Using the spin of an open shell in a 2-RDM bound: 7 electrons in 6 orbitals of O=CHO···H···SiH₃ with H1 1.09 Å from O2 and 1.86 Å from Si

The reacting complex O=CHO···H···SiH₃, with H1 1.09 Å from O2 and 1.86 Å from Si, in a straight line. Bond lengths in Å: Si–H7 1.46. We keep 7 electrons in 6 localized ROHF/6-31G* orbitals of the doublet, and freeze the other 34. Filled in the mean field: 1 = σ(H1–O2), 2 = σ(Si–H7), 3 = p(O2). Half filled: 4 = sp(O2) − sp(Si). Empty: 5 = σ*(Si–H7), 6 = σ*(O2–H1–Si).

H = Σ h_pq E_pq + ½ Σ (pq|rs)(E_pq E_rs − δ_qr E_ps), where E_pq = a_p†a_q + b_p†b_q, and a and b annihilate up and down electrons. Our bounds are for this finite model, defined by these rounded integrals, with h_pq = h_qp, (pq|rs) = (qp|rs) = (rs|pq) and all others zero. Repulsion integrals under 5 were replaced by their mean field. All energies are in millihartree.
h11 = −3478, h22 = −2124, h33 = −2981, h44 = −2176, h55 = −1454, h66 = −2229, h12 = −24, h14 = −229, h15 = −12, h16 = −174, h24 = 90, h25 = −17, h26 = −19, h45 = 60, h46 = −366, h56 = −51
(11|11) = 756, (11|22) = 185, (11|33) = 588, (11|44) = 364, (11|55) = 196, (11|66) = 618, (22|22) = 583, (22|33) = 149, (22|44) = 295, (22|55) = 486, (22|66) = 232, (33|33) = 708, (33|44) = 282, (33|55) = 157, (33|66) = 456, (44|44) = 416, (44|55) = 305, (44|66) = 388, (55|55) = 458, (55|66) = 241, (66|66) = 598
(13|13) = 42, (14|14) = 62, (16|16) = 150, (24|24) = 22, (25|25) = 110, (26|26) = 7, (34|34) = 6, (36|36) = 16, (45|45) = 23, (46|46) = 71, (56|56) = 8
(11|14) = 101, (11|16) = 30, (11|24) = −28, (11|25) = 18, (11|46) = 145, (11|56) = 5, (22|14) = −31, (22|15) = 6, (22|16) = −14, (22|24) = 33, (22|25) = −76, (22|45) = −43, (22|46) = −53, (22|56) = 21, (33|14) = 117, (33|16) = 119, (33|24) = −18, (33|25) = 11, (33|46) = 126, (33|56) = 5, (44|12) = 6, (44|14) = −31, (44|16) = −24, (44|24) = −32, (44|25) = 35, (44|26) = 14, (44|46) = −9, (55|14) = −33, (55|16) = −16, (55|24) = 25, (55|25) = −63, (55|45) = −24, (55|46) = −52, (55|56) = 10, (66|14) = 30, (66|16) = −50, (66|24) = −29, (66|25) = 26, (66|46) = 100
(12|16) = −5, (13|34) = 13, (13|36) = 21, (14|16) = 72, (14|24) = 5, (14|25) = −6, (14|46) = 41, (16|24) = 5, (16|46) = 16, (24|25) = −27, (24|26) = −10, (25|26) = 11, (25|45) = 21, (25|46) = −8, (25|56) = −7, (26|45) = −5, (26|46) = −6, (34|36) = 9, (45|56) = −12

How cheaply can we narrow the window on the energy E of the lowest doublet, and how much comes from its spin alone? The variational 2-RDM (two-electron reduced density matrix) lower bound, or bootstrap, is a semidefinite program. Its unknowns are the one- and two-body moments (expectation values), and it minimizes ⟨H⟩ under conditions that the true state meets. The moments that it finds, the minimizer, need not be those of any state. They can be taken real, and averaged over spin rotations and the changes of orbitals' signs that leave H unchanged. For an open shell, averaging over rotations makes the program smaller but the bound weaker. We start with the sum rules ⟨N⟩ = 7, ⟨E_pq N⟩ = 7⟨E_pq⟩ and ⟨S²⟩ = ¾, and with ⟨O†O⟩ ≥ 0 for every O that removes two electrons (the P condition), adds two (Q) or moves one (G). Our plan from the start is to take the state with Sz = S in place of the average over rotations. In the first step we compare that with some cheap conditions, and then we set a target for the gap. At each later step we try further conditions, going on to larger ones, up to a limit, if none gains much. We shortlist them by their results, and from that list keep the cheapest that meets the target, or else the cheapest that gains at least nine tenths as much as the best.

For orbital 1, say, α1 = a1†a1, β1 = b1†b1, α1′ = 1 − α1, n1 = E11, m1 = 2 − n1, S1 is its spin, and z1, s1 and d1 project on zero, single and double occupation. A configuration lists the number of electrons in each orbital. The upper bound comes from a trial state, here the lowest doublet eigenvector, at −11927.561. Its main configurations, with their weights rounded down, are 222100 98.0%, 202120 0.70%, 022102 0.56%, 122101 0.28%, 022201 0.19%, 202210 0.07%. Numbers are computed in floating point unless they are called proved. Proved bounds are rounded outwards. Unproved energies and gains can be off by 1 in their last digit, as we round them so that they add up. Working uses the printed numbers, an expectation value given without working uses the unrounded moments, and a 0 may be a small number rounded.

Step 1. P, Q and G give −11930.078, which leaves a gap of 2.517. We show a few of the moments, rounded, in units of 10⁻⁴. We mostly pick ones that differ a lot from the trial state's, or that a test below depends on.
moment | meaning | trial state | minimizer
d5 | σ*(Si–H7) doubly occupied | 76 | 87
m1n5 | holes in σ(H1–O2) times electrons in σ*(Si–H7) | 3 | 168
n5n6 | electrons in σ*(Si–H7) times electrons in σ*(O2–H1–Si) | 4 | 173
S1·S5 | spin correlation of σ(H1–O2) and σ*(Si–H7) | 0 | 3
S2·S4 | spin correlation of σ(Si–H7) and orbital 4 | 0 | 23
S4·S5 | spin correlation of orbital 4 and σ*(Si–H7) | 0 | 32
E61 | an electron from σ(H1–O2) to σ*(O2–H1–Si) | −123 | −115
Against the trial state, the minimizer changes the terms of H that move no electrons by +3.63. Among the others, it saves most on moving an electron from σ(H1–O2) to σ*(O2–H1–Si) (−1.64), then an electron from orbital 4 to σ*(O2–H1–Si) (−0.98), then a pair from σ(H1–O2) to σ*(O2–H1–Si) (−0.74).

In this step we search separately for inequalities that involve the total spin, and reserve up to two numbered tests for them, even if other kinds of test promise more. To find the other numbered tests, we scan thousands of simple inequalities and equations at the minimizer, and pick a few that it breaks, favouring short ones with a large estimated gain.

(1) While σ*(Si–H7) holds one electron, the other orbitals have spin 0 or 1, to make ½ in all. Then S5·S = ½(S² + S5² − (S − S5)²) is ¾ or −¼. So S5·S ≤ ¾ s5.
⟨S5·S⟩ = ⟨¾ s5 + S1·S5 + S2·S5 + S3·S5 + S4·S5 + S5·S6⟩ = ¾(9) + 3 + 0 + (−1) + 32 + 1 ≈ 42
⟨¾ s5 − S5·S⟩ = ¾(9) − 42 ≈ −35, which is impossible. The trial state gives 1.5.

(2) Let T = S2 + S5, the spin of σ(Si–H7) and σ*(Si–H7), and R = S − T. They must couple to spin ½, so T·S = ½(S² + T² − R²) is 0 if T² = 0, and otherwise has these ranges: T² = ¾, −¼ to ¾; T² = 2, −½ to 1. So T² − T·S ≥ 0.
⟨T·R⟩ = ⟨S1·S2 + S2·S3 + S2·S4 + S2·S6 + S1·S5 + S3·S5 + S4·S5 + S5·S6⟩ = −1 + 1 + 23 + 0 + 3 + (−1) + 32 + 1 = 58
With T·S = T² + T·R, ⟨T² − T·S⟩ = ⟨−T·R⟩ = −58, which is impossible. The trial state gives 1.3.

(3) The spin of orbital 4 can couple to σ*(Si–H7) only while that holds one electron, and S4·S5 is −¾ in a singlet and ¼ in a triplet. So S4·S5 ≤ ¼ s5.
⟨¼ s5 − S4·S5⟩ = ¼(9) − 32 = −29.75, which is impossible. The trial state gives 2.4.

Erdahl's T1 condition is ⟨O†O + OO†⟩ ≥ 0 for any sum O of products of three annihilators. The three-body terms cancel. T2 is like T1, but for products of a creator followed by two annihilators. T2′ extends T2 by letting each of its two squares add its own single annihilators, on any of the same orbitals, to O. Braces limit O to some orbitals. Three sets in braces give the orbitals for each of O's three factors. Doublet or quartet limits O to that spin. We can ask that a few orbitals have a positive reduced density matrix, with only the electron numbers and spins that the other orbitals can complete. Its higher moments are new unknowns, shared with any other condition on those orbitals.
A condition's cost is its number of Lagrange multipliers: one for an equation or inequality, and r(r + 1)/2 for each spin block with r rows, which makes 2034 for P, Q and G. Its least eigenvalue is that of its matrix at the current minimizer, in the moments' units, with a row for each distinct product of operators. Its gain is the rise in the bound when we add it and solve again. A density matrix has a row for each allowed state. Higher moments are chosen to make the least eigenvalue as large as possible, even where kept conditions share them.
Instead of averaging over rotations, we can take the member |ψ⟩ of the multiplet with Sz = S. Its up and down moments are then separate unknowns, the sum rules say that N↑ − 4, N↓ − 3 and S₊ = Σ a_p†b_p annihilate it, and each block has one change in Sz instead of one spin.
To search for good orbitals for a type of condition, we estimate the gains of many choices, solve with up to three of the most promising, and list the best. Other candidates may just take the orbitals of a numbered test. In all we solve with 18 conditions, and list 11.
condition | cost | least eigenvalue | gain
(1) alone | 1 | – | 0.170
(2) alone | 1 | – | 0.346
(1) for every choice of orbitals | 6 | – | 0.361
(2) for every choice of orbitals | 15 | – | 0.417
density matrix of {4,5} | 15 | −16 | 0.142
(3) for every choice of orbitals | 30 | – | 0.275
T1 on {1,4,6}{1,2,4,5}{1,2,4,6} | 685 | −47 | 1.707
quartet T2 on {1,2,4,5,6} | 1275 | −47 | 1.744
T2 on {1,2,4,6}†{4,6}{1,4,5,6} | 1386 | −43 | 1.606
T2′ on {1,2,4,5,6}†{1,6}{1,4,6} | 1395 | −47 | 1.662
P, Q and G for Sz = S | 5772 | – | 2.165
Taking Sz = S gains most in this table, but we put a low cap on the others' cost. Adding all of T1 instead would gain 2.042 at a cost of 2695. As planned, we take Sz = S from now on, and the gap falls to 0.352. We set a target of 0.03.

Step 2. The unit is now 10⁻⁵.
moment | meaning | trial state | minimizer
z2 | σ(Si–H7) empty | 807 | 821
m1m2 | holes in σ(H1–O2) times holes in σ(Si–H7) | 35 | 743
m2n5 | holes in σ(Si–H7) times electrons in σ*(Si–H7) | 3125 | 3203
α4 − β4 | spin density of orbital 4 | 99240 | 99210
α5 − β5 | spin density of σ*(Si–H7) | 79 | 97

(4) This tests the amplitude for moving two electrons from σ(Si–H7) and σ*(O2–H1–Si) to orbital 4 and σ*(Si–H7) with the T2 operators u = a2†b2a5 and v = a4†b2a6, writing (u,v) for ⟨u†v + vu†⟩.
(u,u) = ⟨α2′β2α5 + α2β2′α5′⟩ = ⟨β2′ − α2′β2′ + α2′α5 − β2′α5⟩ = 887 − 821 + 815 − 877 = 4
(v,v) = ⟨β2α4′α6 + β2′α4α6′⟩ = ⟨α6 + β2′α4 − β2′α6 − α4α6⟩ = 1011 + 785 − 249 − 783 = 764
(u,v) = ⟨−a4†a5†a6a2⟩ = −139
For O = 6u + v, (O,O) = 36(4) + 764 + 12(−139) = −760, which is impossible. The trial state gives 561.

(5) In a doublet, the spins of p(O2) and orbital 4 are correlated equally along every axis, since S3·S4 − 3 S3z S4z has spin 2, which can't couple ½ to ½.
⟨S3·S4 − 3 S3z S4z⟩ = ⟨½ α3′α4 − ½ β3′α4 − ½ α3′β4 − a3†b4†b3a4 + ½ β3′β4⟩ = ½(7) − ½(15) − ½(6) − 0 + ½(6) = −4, which is impossible.

(6) This tests the amplitude for moving an electron from σ*(Si–H7) to σ*(O2–H1–Si) with the T1 operators u = b2a5b5 and v = b2b5a6.
(u,u) = ⟨β2α5β5 + β2′α5′β5′⟩ = ⟨β2′ − β2′α5 − β2′β5 + α5β5⟩ = 887 − 877 − 783 + 777 = 4
(v,v) = ⟨β2β5α6 + β2′β5′α6′⟩ = ⟨β2′ − β2′β5 − β2′α6 + β5α6⟩ = 887 − 783 − 249 + 206 = 61
(u,v) = ⟨a6†a5β2′ − a6†a5β5⟩ = 57 − 28 = 29
For O = 3u − v, (O,O) = 9(4) + 61 − 6(29) = −77, which is impossible. The trial state gives 28.7.

Spin-resolved P, Q and G count only the part of O|ψ⟩ whose spin equals its Sz = M ≥ 0. With O′ = [S₊, O] and O″ = [S₊, O′], its squared norm is ⟨O†O⟩ − ⟨O′†O′⟩/(2M + 2) + ⟨O″†O″⟩/(2(2M + 2)(2M + 3)). The quadrupole sum rules say that all two-body operators of spin 2 have zero expectation in a doublet.
We solve with 18 conditions, and list 12. From a long list like this one we also drop some at random, but never the best of all.
condition | cost | least eigenvalue | gain
(4) with any coefficients | 3 | −21 | 0.011
T1 on {2,4,5} | 92 | −17 | 0.010
T1 on {2,5,6} | 92 | −23 | 0.003
quadrupole sum rules | 120 | – | 0.038
T2 on {2,4}†{2}{5,6} | 176 | −35 | 0.022
density matrix of {1,4,6} | 218 | – | 0.077
density matrices of all pairs | 390 | – | 0.009
T1 on {2,4}{4,6}{2,5,6} | 400 | −44 | 0.107
spin-resolved P | 786 | −20 | 0.014
spin-resolved Q | 786 | −11 | 0.019
T2 on {2,4,6}†{5}{2,4,5,6} | 1020 | −41 | 0.075
spin-resolved G | 3294 | −56 | 0.126
We keep spin-resolved G, and the gap falls to 0.226.

Step 3.
moment | meaning | trial state | minimizer
m1n5 | holes in σ(H1–O2) times electrons in σ*(Si–H7) | 33 | 427
m1n6 | holes in σ(H1–O2) times electrons in σ*(O2–H1–Si) | 2986 | 3015
α4 − β4 | spin density of orbital 4 | 99240 | 99224
α5 − β5 | spin density of σ*(Si–H7) | 79 | 86
E61² | a pair from σ(H1–O2) to σ*(O2–H1–Si) | −15011 | −15093

(7) X = β4 + β6 − β1′ takes integer values, so X(X − 1) ≥ 0.
⟨½X(X − 1)⟩ = ⟨β1′ − β1′β4 − β1′β6 + β4β6⟩ = 1095 − 439 − 670 + 9 = −5, which is impossible. The trial state gives 0.2.

We solve with 15 conditions, and list 12.
condition | cost | least eigenvalue | gain
(7) alone | 1 | – | 0.002
T1 on {1,4,6} | 92 | −4.7 | 0.003
T2 on {3,5} | 116 | −2.8 | 0.000
quadrupole sum rules | 120 | – | 0.028
density matrix of {1,4,6} | 218 | – | 0.035
density matrix of {2,4,5} | 218 | – | 0.039
density matrices of all pairs | 390 | – | 0.000
T1 on {2,4}{4,6}{2,5,6} | 400 | −26 | 0.080
T1 on {2,6}{4,5}{2,4,5,6} | 440 | −31 | 0.111
spin-resolved P | 786 | −4.9 | 0.003
spin-resolved Q | 786 | −7.4 | 0.010
T2 on {1,2,4,6}†{5}{2,5,6} | 884 | −28 | 0.048
The last addition has cut the gain of the density matrices of all pairs from 0.009 to 0.000. We keep T1 on {2,6}{4,5}{2,4,5,6}, and the gap falls to 0.115.

Step 4. The unit is now 10⁻⁶.
moment | meaning | trial state | minimizer
m1m2 | holes in σ(H1–O2) times holes in σ(Si–H7) | 350 | 4350
m1n5 | holes in σ(H1–O2) times electrons in σ*(Si–H7) | 333 | 4209
α4 − β4 | spin density of orbital 4 | 992400 | 992258
α5 − β5 | spin density of σ*(Si–H7) | 793 | 891
E61² | a pair from σ(H1–O2) to σ*(O2–H1–Si) | −150109 | −150628
Against the trial state, the minimizer changes the terms of H that move no electrons by +0.187. Among the others, it saves most on moving a pair from σ(H1–O2) to σ*(O2–H1–Si) (−0.078), then two electrons from σ(H1–O2) and σ(Si–H7) to orbital 4 and σ*(Si–H7) (−0.048), then two electrons from σ(Si–H7) and orbital 4 to σ*(Si–H7) and σ*(O2–H1–Si) (−0.041).

(8) In a doublet, the spins of σ(Si–H7) and σ*(Si–H7) are correlated equally along every axis, since S2·S5 − 3 S2z S5z has spin 2, which can't couple ½ to ½.
⟨S2·S5 − 3 S2z S5z⟩ = ⟨½ α2′α5 − ½ β2′α5 − ½ α2′β5 − a2†b5†b2a5 + ½ β2′β5⟩ = ½(8037) − ½(8549) − ½(7183) − 33 + ½(7726) = −17.5, which is impossible.

We solve with 20 conditions, and list 12.
condition | cost | least eigenvalue | gain
T1 on {1,4,6} | 92 | −35 | 0.002
T2 on {3,5} | 116 | −9.9 | 0.000
quadrupole sum rules | 120 | – | 0.022
density matrix of {1,4,6} | 218 | – | 0.024
T2 on {2,4}†{1}{1,4,6} | 230 | −138 | 0.002
spin-resolved Q | 786 | −21 | 0.004
spin-resolved P | 786 | −51 | 0.003
T1 on {1,6}{2,4}{4,5,6} | 884 | −165 | 0.023
T1 on {4,5}{2,4,6}{1,2,5,6} | 1572 | −210 | 0.053
T2′ on {1,4,6} | 1896 | −47 | 0.007
T2 on {1,4,5,6}†{2,4}{5,6} | 2624 | −131 | 0.010
T1 on {1,2,4,5,6} | 2660 | −259 | 0.075
We keep T1 on {1,2,4,5,6}, and the gap falls to 0.040.

Step 5.
moment | meaning | trial state | minimizer
m1n5 | holes in σ(H1–O2) times electrons in σ*(Si–H7) | 333 | 1075
n5n6 | electrons in σ*(Si–H7) times electrons in σ*(O2–H1–Si) | 443 | 1253
α4 − β4 | spin density of orbital 4 | 992400 | 992335
α5 − β5 | spin density of σ*(Si–H7) | 793 | 845
E61² | a pair from σ(H1–O2) to σ*(O2–H1–Si) | −150109 | −150269

(9) O = 4 b3†a4† + a3†b4† leads to M = ½, and has O′ = 5 a3†a4† and O″ = 0.
⟨O†O⟩ = ⟨α3′ + 16 β3′ − 16 β3′α4 − α3′β4 − 8 a3†b4†b3a4⟩ = 116 + 16(142) − 16(137) − 61 − 8(2) = 119
⟨O′†O′⟩ = ⟨25 α3′ − 25 α3′α4⟩ = 25(116) − 25(84) = 800
So the part with that spin has a squared norm proportional to 3⟨O†O⟩ − ⟨O′†O′⟩ = 3(119) − 800 = −443, which is impossible. The trial state gives 183. Mixing in 443/626 ≈ 71% of the trial state would repair it, so alone it can close at most that much of the gap.

(10) In a doublet, the spins of σ(Si–H7) and orbital 4 are correlated equally along every axis, since 3 S2z S4z − S2·S4 has spin 2, which can't couple ½ to ½.
⟨3 S2z S4z − S2·S4⟩ = ⟨−½ α2′α4 + ½ β2′α4 + ½ α2′β4 + a2†b4†b2a4 − ½ β2′β4⟩ = −½(8083) + ½(8103) + ½(949) + 7 − ½(1010) = −13.5, which is impossible.

We solve with 9 conditions, and list 7.
condition | cost | least eigenvalue | gain
(9) alone | 1 | – | 0.000
T2 on {3,4} | 116 | −19 | 0.001
quadrupole sum rules | 120 | – | 0.010
density matrix of {1,3,4} | 218 | – | 0.003
spin-resolved Q | 786 | −16 | 0.002
spin-resolved P | 786 | −5.9 | 0.001
T1 on {4,5}{2,4,6}{1,2,5,6} | 1572 | 0 | 0.000
We keep the quadrupole sum rules, and the gap falls to 0.030.

That meets the target, to these digits. All three spin-resolved conditions and the quadrupole sum rules, in place of our additions, would leave 0.187. Leaving out each addition in turn would lose 0.011, 0.000, 0.063 and 0.010. For comparison, P, Q and G for Sz = S would leave 0.033 with all of T1 at a cost of 8610, or 0.000 with all of T2′ at a cost of 109632.

For the conditions that we kept, the Lagrange multipliers write H as a constant plus terms with nonnegative expectation values (a sum-of-squares certificate, too long to print). Rounding them and the trial state, checking in exact arithmetic and rounding the result outwards proves −11927.591 ≤ E ≤ −11927.560. Strictly, that window is slightly wider than the target.
Evaluating the certificate in the trial state shows where the remaining gap is, rounded so as to add up: 0.002 in P, 0.005 in Q, 0.001 in G, 0.013 in spin-resolved G and 0.009 in T1 on {1,2,4,5,6}. The other conditions have under 0.001 each.